Effective mass along ∇x from the ground state's density, in a base-centred orthorhombic lattice with space group Cccm

In the infinite continuum, H = −∇² + (∇²√ρ)/√ρ has ground state √ρ, where

ρ = 1 − 0.25 C₁ − 0.6 C₂ − 0.6 C₃
C₁ = cos x cos y
C₂ = cos 2x
C₃ = sin x sin y cos z

The coordinates are the phases of the reciprocal basis vectors, in which ∇² = ∂x² + 1.5∂y² + 2∂z². For small k along ∇x the lowest band is φ|k|². Bound φ = m/m*, which is also a mean-field condensate's superfluid fraction at this density.

Bounds are rounded outwards (lower ones down, upper ones up). Percentages come from the printed numbers.

For periodic u, the state √ρ exp(iκ(x + u)) has energy κ²J, where J = ⟨ρ|∇(x + u)|²⟩ is a mean over the cell. The best u is exact to order κ², so φ = min J. Subdividing the cell proves 0.14 ≤ ρ ≤ 2.21, so φ ≥ 0.14. By Cauchy–Schwarz, any conserved current also gives a lower bound. A uniform one gives φ ≥ 1/⟨1/ρ⟩ ≥ 0.69, and straight streamlines (Leggett) the mean of each line's harmonic mean, φ ≥ 0.70. At fixed x, ρ averages to 1 − 0.6 cos 2x, so the best u(x) gives the harmonic mean of that, φ ≤ 0.81.

Any u has a residual r = ∇·ρ∇(x + u), and correcting it would lower J by exactly ⟨r (−∇·ρ∇)⁻¹ r⟩. Replacing ρ there by its extremes puts the minimum between J − R/0.14 and J − R/2.21, where R = ⟨r (−∇²)⁻¹ r⟩. These eleven waves are needed, with −∇²f = tf:

wave | t | mean square
f₁ = sin x cos y | 2.5 | 1/4
f₂ = sin 2x | 4 | 1/2
f₃ = cos x sin y cos z | 4.5 | 1/8
f₄ = sin 2y cos z | 8 | 1/4
f₅ = sin 2x cos 2y | 10 | 1/4
f₆ = sin 3x cos y | 10.5 | 1/4
f₇ = cos 2x sin 2y cos z | 12 | 1/8
f₈ = sin 2x cos 2z | 12 | 1/4
f₉ = cos 3x sin y cos z | 12.5 | 1/8
f₁₀ = sin 4x | 16 | 1/2
f₁₁ = sin 2x cos 2y cos 2z | 18 | 1/8

∇x·∇C₁ = −f₁, ∇x·∇C₂ = −2 f₂ and ∇x·∇C₃ = f₃. So u = 0 has r = 0.25 f₁ + 1.2 f₂ − 0.6 f₃ and R = 0.25²×(1/4)/2.5 + 1.2²×(1/2)/4 + 0.6²×(1/8)/4.5 ≈ 0.1963, giving −0.41 ≤ φ ≤ 0.92, which gains nothing from below. Next vary u in f₁, f₂ and f₃.

−∇·(C₁∇f₁) = (1/2) f₂ + (5/4) f₅
−∇·(C₂∇f₁) = −(1/4) f₁ + (9/4) f₆
−∇·(C₃∇f₁) = (3/4) f₄ − (5/4) f₇
−∇·(C₁∇f₂) = f₁ + 3 f₆
−∇·(C₂∇f₂) = 4 f₁₀
−∇·(C₃∇f₂) = f₃ − 3 f₉
−∇·(C₁∇f₃) = (5/4) f₄ + (7/4) f₇
−∇·(C₂∇f₃) = (5/4) f₃ + (13/4) f₉
−∇·(C₃∇f₃) = (1/4) f₂ − (5/8) f₅ + (3/4) f₈ − (9/8) f₁₁

With coefficients c₁, c₂ and c₃, J = 1 − 0.125 c₁ − 1.2 c₂ + 0.15 c₃ + 0.6625 c₁² − 0.125 c₁c₂ + 2 c₂² − 0.15 c₂c₃ + 0.46875 c₃². Near its minimum, u = 0.12 f₁ + 0.3 f₂ − 0.11 f₃ has J ≈ 0.804 and
r = 0.007 f₁ − 0.0015 f₂ − 0.0075 f₃ + 0.019625 f₄ + 0.07875 f₅ + 0.387 f₆ − 0.138125 f₇ − 0.0495 f₈ − 0.7545 f₉ + 0.72 f₁₀ + 0.07425 f₁₁.
Then R ≈ 0.025921 (its largest parts being 62% from f₁₀, 22% from f₉ and 14% from f₆), so 0.61 ≤ φ ≤ 0.80. The best u has the symmetry of ∇x·∇ρ, and all such waves up to a cutoff give:

symmetrized waves in u | J ≤ | φ ≥ | φ ≤ | width/(1 − φ) | time
3 with t ≤ 4.5 | 0.81 | 0.61 | 0.80 | 81% | 0.7 ms
7 with t ≤ 10.5 | 0.80 | 0.62 | 0.79 | 73% | 0.6 ms
16 with t ≤ 20.5 | 0.776 | 0.736 | 0.773 | 16% | 5 ms
38 with t ≤ 36 | 0.7691 | 0.7590 | 0.7684 | 4.0% | 1 ms
85 with t ≤ 62.5 | 0.7677 | 0.7638 | 0.7674 | 1.5% | 2 ms
189 with t ≤ 108 | 0.76682 | 0.76640 | 0.76679 | 0.17% | 7 ms
417 with t ≤ 188 | 0.766723 | 0.766675 | 0.766720 | 0.019% | 16 ms
663 with t ≤ 256.5 | 0.766714 | 0.766702 | 0.766713 | 0.0047% | 48 ms

So 1.304269 ≤ m*/m ≤ 1.304288. Second order in ρ − 1 gives 1 − 0.1963, which is provably too high, by about 16% of 1 − φ. Along ∇y, φ lies in [0.974, 0.975], so that direction is lighter. Along ∇z, φ lies in [0.981, 0.982], so that direction is lighter.

Changing the modulation gives:

ρ | second order | certified φ
1 − 0.125 C₁ − 0.3 C₂ − 0.3 C₃ | 0.951 | [0.949, 0.950]
1 − 0.6 C₂ − 0.6 C₃ | 0.810 | [0.788, 0.789]
1 − 0.25 C₁ − 0.6 C₃ | 0.984 | [0.983, 0.984]
1 − 0.25 C₁ − 0.6 C₂ | 0.814 | [0.778, 0.779]